Consistent marginals for the ANNNI chain

Each site n ∈ ℤ has a spin ½, with Pauli matrices Xₙ, Yₙ, Zₙ, and

H = Σₙ [−XₙXₙ₊₁ + XₙXₙ₊₂ − 0.5 Zₙ].

Bound the ground-state energy per site, e, by requiring a cluster's density matrix to look translation invariant.

Gaps and percentages come from the printed, rounded numbers, unless stated otherwise.

On sites 1…4, sharing each term equally among its copies gives

K = −(1/3) (X₁X₂ + X₂X₃ + X₃X₄) + (1/2) (X₁X₃ + X₂X₄) − (1/8) (Z₁ + Z₂ + Z₃ + Z₄),

whose translates add up to H. The sectors of K begin at −1.3874 for even parity of the number of steps down from all spins up and −1.381 for odd. So e ≥ −1.388 (bounds are verified and rounded outwards). Averaged over translations, the true state has the same reduced density matrix (marginal) on sites 1, 2, 3 and on 2, 3, 4, and minimizing ⟨K⟩ under that condition raises the bound to −1.129. To see what matters, each row below requires one more operator to have the same mean on all its copies in the cluster. Each was picked for its gain and simplicity, from up to 13 tried at that step.

operator | copies' means in the previous optimal density matrix | e ≥ | part of the full gain so far
XₙXₙ₊₁ | 0.94, −0.92, 0.94 | −1.147 | 93%
ZₙYₙ₊₁Yₙ₊₂ | −0.23, 0.15 | −1.132 | 99%

The multipliers of these conditions add terms that cancel between translates. Rounded, they give the certificate

K′ = −0.3 X₁X₂ − 0.5 X₂X₃ − 0.2 X₃X₄ + 0.5 X₁X₃ + 0.5 X₂X₄ − 0.1 Z₁ − 0.15 Z₂ − 0.15 Z₃ − 0.1 Z₄.

The multiplier of ZₙYₙ₊₁Yₙ₊₂ rounds to zero. The sectors of K′ begin at −1.149 for even parity and −1.094 for odd. So e ≥ −1.149. The last row's −1.132 uses the multipliers before rounding, and the full −1.129 uses all the conditions, in separate certificates.

On sites 1…5, equal shares give −1.1407, and equal marginals on 1…4 and on 2…5 give −1.0792.

operator | copies' means in the previous optimal density matrix | e ≥ | part of the full gain so far | lost if only this row is dropped (from unrounded values)
XₙXₙ₊₁ | 0.25, 0.01, 0.01, 0.25 | −1.1257 | 24% | 21%
Zₙ | 0.49, 0.55, 0.33, 0.55, 0.49 | −1.1097 | 50% | 53%
XₙXₙ₊₂ | −0.818, −0.864, −0.818 | −1.0954 | 74% | 25%
ZₙXₙ₊₁Xₙ₊₂ | 0.20, 0.14, 0.09 | −1.0819 | 96% | 24%
YₙYₙ₊₁ | 0.02, −0.08, −0.08, −0.04 | −1.0809 | 97% | 2%

Rounded, the multipliers of these conditions give

K″ = −0.612 X₁X₂ − 0.697 X₂X₃ + 0.111 X₃X₄ + 0.198 X₄X₅ + 0.77 X₁X₃ + 0.051 X₂X₄ + 0.179 X₃X₅ − 0.19 Z₁ − 0.006 Z₂ − 0.295 Z₃ − 0.003 Z₄ − 0.006 Z₅ + 0.231 Z₁X₂X₃ − 0.002 Z₂X₃X₄ − 0.229 Z₃X₄X₅ + 0.019 Y₁Y₂ − 0.013 Y₂Y₃ − 0.013 Y₃Y₄ + 0.007 Y₄Y₅.

The sectors of K″ begin at −1.08095 for even parity and −1.08105 for odd. So e ≥ −1.0811. The last row's −1.0809 uses the multipliers before rounding, and the full −1.0792 uses all the conditions, in separate certificates.

Matrix-product states of bond dimension χ give e ≤ −1.0637 (χ = 2) and −1.0643 (χ = 4 to 32). The best product state found has −1.06250, so the correlation energy is about 0.00180. The table's three lower bounds impose no condition, equal means for the terms of H, and equal marginals. The gap from the third to −1.0643 is given relative to the correlation energy.

cluster | states | no condition | terms of H | marginals | gap | time
1, 2, 3 | 8 | −1.234 | −1.149 | −1.149 | 47× | 0.01 s
1…4 | 16 | −1.388 | −1.147 | −1.129 | 36× | 0.02 s
1…5 | 32 | −1.1407 | −1.0954 | −1.0792 | 828% | 0.02 s
1…6 | 64 | −1.259 | −1.095 | −1.079 | 817% | 0.04 s
1…7 | 128 | −1.131 | −1.0801 | −1.0692 | 272% | 0.3 s

Hence −1.0692 ≤ e ≤ −1.0643. The lower bound comes from the marginals on sites 1…7, by a separate certificate that is not printed. On sites 1…7, operators outside H close 69% of the gap left at −1.0801.

uncertified mean | optimum on 4 spins | on 7 | trial state
XₙXₙ₊₁ | 0.043 | 0.004 | 0.002
XₙXₙ₊₂ | −0.849 | −0.914 | −0.929
Zₙ | 0.471 | 0.303 | 0.266
ZₙYₙ₊₁Yₙ₊₂ | −0.019 | −0.009 | −0.006

The optimum has entropy 0.69 bits on sites 1…4 but 1.34 on 1, 2, 3, a drop that no translation-invariant state can have. On 1…7 the drop is 0.93 bits.

With coefficient g on O = Zₙ, equal marginals within sites 1…6 and freshly optimized trial states with χ ≤ 16 give:

g | e ≥ | e ≤ | product state | gap | ⟨O⟩ at the optimum | in the trial state
−0.25 | −1.01767 | −1.01572 | −1.01563 | 22× | 0.150 | 0.127
−0.5 | −1.079 | −1.0643 | −1.06250 | 817% | 0.347 | 0.266
−0.75 | −1.202 | −1.174 | −1.141 | 85% | 0.613 | 0.564
−1 | −1.370 | −1.337 | −1.250 | 38% | 0.721 | 0.728
−1.5 | −1.766 | −1.743 | −1.585 | 15% | 0.847 | 0.869